Handy–Bessis bounds for the double well 0.5x⁶ − 3x²

A particle on the whole line has H = ½p² + V, with V = 0.5x⁶ − 3x² and ħ = m = 1. V has local minima of −2.83 at x ≈ ±1.19; a local maximum of 0 at x = 0. Bound the lowest level, E₀.

Bounds, including derived ones, are rounded outwards (lower ones down, upper ones up). Widths come from the printed numbers.

The lowest state has no node, so μₜ = ∫xᵗψ dx are the moments of a positive measure. For a test function h, (H − E)h = R with
  R = −0.5h″ + (0.5x⁶ − 3x² − E)h.
At E = E₀, ∫Rψ dx = 0. Taking h = xᵗ for even t gives
  0.5μₜ₊₆ − 3μₜ₊₂ − Eμₜ − 0.5t(t − 1)μₜ₋₂ = 0
With μ₀ = 1, in terms of E, μ₂ and μ₄,
  μ₆ = 2E + 6μ₂
  μ₈ = 2 + 2Eμ₂ + 6μ₄
  μ₁₀ = 12E + 48μ₂ + 2Eμ₄
  μ₁₂ = 12 + 4E² + 24Eμ₂ + 66μ₄
  μ₁₄ = 188E + 624μ₂ + 4E²μ₂ + 24Eμ₄

Their Hankel matrix must be positive. For instance,
  μ₂μ₆ − μ₄² = 2Eμ₂ + 6μ₂² − μ₄² ≥ 0
  μ₄μ₈ − μ₆² = −4E² − 24Eμ₂ + 2μ₄ − 36μ₂² + 2Eμ₂μ₄ + 6μ₄² ≥ 0
Where that fails, some h has R > 0, which the integral above forbids at E₀. At E = −1.6,
  h = x⁶ − 7x⁴ + 11x² + 10
  h″ = 30x⁴ − 84x² + 22
  R = 0.5x¹² − 3.5x¹⁰ + 2.5x⁸ + 27.6x⁶ − 59.2x⁴ + 29.6x² + 5
R is positive, with minimum 0.61 at x ≈ ±1.16. As h > 0 too, the local energy E + R/h exceeds E, and E₀ > −1.6 (Barta).
At E = −0.4,
  h = x⁸ − 13x⁶ + 53x⁴ − 50x² − 60
  h″ = 56x⁶ − 390x⁴ + 636x² − 100
  R = 0.5x¹⁴ − 6.5x¹² + 23.5x¹⁰ + 14.4x⁸ − 222.2x⁶ + 366.2x⁴ − 158x² + 26
R is positive, with minimum 5.7 at x ≈ ±0.537. Here h changes sign at x ≈ ±1.77. Kept only where h < 0, so that hR < 0, the test function is a trial state of energy below E, so E₀ < −0.4.
The table has the best bounds found as more moments are used, each with an exactly checked h. Diagonalization guides the search for E. The interval's width is relative to the first excitation energy, E₁ − E₀ ≈ 0.414.

moments up to | largest parity block | E₀ | width | seconds
x⁶ | 2 | ≥ −2.83 | — | 0.03
x⁸ | 3 | ≥ −2.83 | — | 0.03
x¹⁰ | 3 | ≥ −2.66 | — | 0.03
x¹² | 4 | [−1.39, 0.45] | 4.4 | 0.04
x¹⁴ | 4 | [−1.39, −0.56] | 2.0 | 0.03
x¹⁶ | 5 | [−1.38, −0.72] | 1.6 | 0.03
x²⁰ | 6 | [−1.006, −0.90] | 0.26 | 0.05
x²⁴ | 7 | [−0.9619, −0.940] | 0.053 | 0.06
x²⁸ | 8 | [−0.9618, −0.9566] | 0.013 | 0.07
x³² | 9 | [−0.95802, −0.95732] | 0.0017 | 0.08
x⁴⁰ | 11 | [−0.957751, −0.9577289] | 5.3×10⁻⁵ | 0.1

Any positive factor may multiply both the measure and the test function, which changes the recursion. With moments up to x²⁰, and factors scaled to the diagonalized state's size:

factor | E₀ | width
exp(−0.1x²) | [−1.001, −0.89] | 0.27
exp(−0.3x²) | [−0.974, −0.88] | 0.23
exp(−0.8x²) | [−0.991, −0.942] | 0.12
exp(−0.04x⁴) | [−0.977, −0.921] | 0.14
exp(−0.1x⁴) | [−0.9594, −0.946] | 0.032
exp(−0.3x⁴) | ≤ −0.957710 | —

With the factor exp(−0.1x⁴),
  R = −0.5h″ + 0.4x³h′ + (0.42x⁶ − 2.4x² − E)h
  0.42μₜ₊₆ + 0.4(t − 6)μₜ₊₂ − Eμₜ − 0.5t(t − 1)μₜ₋₂ = 0
At E = −0.98,
  h = x¹² − 25x¹⁰ + 210x⁸ − 560x⁶ − 530x⁴ + 2660x² + 2790
  h′ = 12x¹¹ − 250x⁹ + 1680x⁷ − 3360x⁵ − 2120x³ + 5320x
  h″ = 132x¹⁰ − 2250x⁸ + 11760x⁶ − 16800x⁴ − 6360x² + 5320
  R = 0.42x¹⁸ − 10.5x¹⁶ + 90.6x¹⁴ − 274.22x¹² − 145.1x¹⁰ + 2448x⁸ − 4833x⁶ + 3624.6x⁴ − 909.2x² + 74.2
R is positive, with minimum 2.3 at x ≈ ±0.432. Also h > 0, so E₀ > −0.98.
At E = −0.94,
  h = x¹⁰ − 11x⁸ + 31x⁶ + 35x⁴ − 159x² − 169
  h′ = 10x⁹ − 88x⁷ + 186x⁵ + 140x³ − 318x
  h″ = 90x⁸ − 616x⁶ + 930x⁴ + 420x² − 318
  R = 0.42x¹⁶ − 4.62x¹⁴ + 14.62x¹² + 6.84x¹⁰ − 122.12x⁸ + 238.16x⁶ − 177.7x⁴ + 46.14x² + 0.14
R is positive, with minimum 0.14 at x = 0. Here h changes sign at x ≈ ±2.17, so E₀ < −0.94.

moments up to | E₀ with this factor | width | seconds
x⁶ | ≥ −2.22 | — | 0.02
x⁸ | [−2.10, 0.23] | 5.6 | 0.03
x¹⁰ | [−2.10, −0.44] | 4.0 | 0.03
x¹² | [−1.19, −0.44] | 1.8 | 0.04
x¹⁴ | [−1.04, −0.73] | 0.75 | 0.04
x¹⁶ | [−1.04, −0.945] | 0.23 | 0.04
x²⁰ | [−0.9594, −0.946] | 0.032 | 0.05
x²⁴ | [−0.9587, −0.95742] | 0.0031 | 0.07
x²⁸ | [−0.957762, −0.957682] | 1.9×10⁻⁴ | 0.08
x³² | [−0.9577340, −0.9577277] | 1.5×10⁻⁵ | 0.09
x⁴⁰ | [−0.957732219, −0.95773215] | 1.7×10⁻⁷ | 0.1

E₀ is concave in the coefficient of x² in V, with slope ⟨x²⟩. The same method gives E₀ ≥ −0.99986373 at −3.05 and E₀ ≥ −0.91636083 at −2.95. The chords to E₀ ≤ −0.95773215 at −3 put ⟨x²⟩ in [0.827, 0.843], and diagonalization gives 0.835.

Perturbation theory about the oscillator 1.28x², whose lowest state is exp(−0.8x²), multiplies that state by 1 + h₁ + h₂ + …, with
  h₁ = (136227x² − 15000x⁴ − 6400x⁶)/122880
  h₂ = (57821446395x² + 55581832116x⁴ − 15585768000x⁶ − 3338822400x⁸ + 1136640000x¹⁰ + 163840000x¹²)/120795955200
Its partial sums, of the terms as rounded, compare with the best bounds on E₀ as follows.

order | energy term | sum | (sum − nearer bound)/(E₁ − E₀)
0 and 1 | ≈ −0.309 | −0.309 | 1.6
2 | ≈ −0.479 | −0.788 | 0.41
3 | ≈ 0.418 | −0.370 | 1.4
4 | ≈ −10.926 | −11.296 | −25

Let E* be the lowest level for odd states. With test functions x exp(−0.1x⁴) h,
  R = −0.5h″ + (0.4x³ − x⁻¹)h′ + (0.42x⁶ − 2x² − E)h
  0.42μₜ₊₆ + 0.4(t − 5)μₜ₊₂ − Eμₜ − 0.5t(t + 1)μₜ₋₂ = 0
  μ₆ = (50E + 100μ₂)/21
  μ₈ = (150 + 50Eμ₂ + 60μ₄)/21
  μ₁₀ = (1000E + 12500μ₂ + 1050Eμ₄)/441
At E = −0.55,
  h = x¹² − 17x¹⁰ + 97x⁸ − 140x⁶ − 415x⁴ + 435x² + 2700
  h′ = 12x¹¹ − 170x⁹ + 776x⁷ − 840x⁵ − 1660x³ + 870x
  h″ = 132x¹⁰ − 1530x⁸ + 5432x⁶ − 4200x⁴ − 4980x² + 870
  R = 0.42x¹⁸ − 7.14x¹⁶ + 43.54x¹⁴ − 92.25x¹² − 145.25x¹⁰ + 1115.05x⁸ − 2269x⁶ + 2189.75x⁴ − 1010.75x² + 180
R is positive, with minimum 0.79 at x ≈ ±1.19. Also h > 0, so E* > −0.55.
At E = −0.51,
  h = x¹⁰ − 7x⁸ − 10x⁶ + 160x⁴ − 150x² − 606
  h′ = 10x⁹ − 56x⁷ − 60x⁵ + 640x³ − 300x
  h″ = 90x⁸ − 392x⁶ − 300x⁴ + 1920x² − 300
  R = 0.42x¹⁶ − 2.94x¹⁴ − 2.2x¹² + 59.31x¹⁰ − 125.57x⁸ − 71.62x⁶ + 471.6x⁴ − 464.5x² + 140.94
R is positive, with minimum 1.2 at x ≈ ±0.872. Here h changes sign at x ≈ ±2.09, so E* < −0.51.
Moments up to x⁴⁰ put E* in [−0.544199248, −0.544199209], and E* − E₀ in [0.413532902, 0.413533010].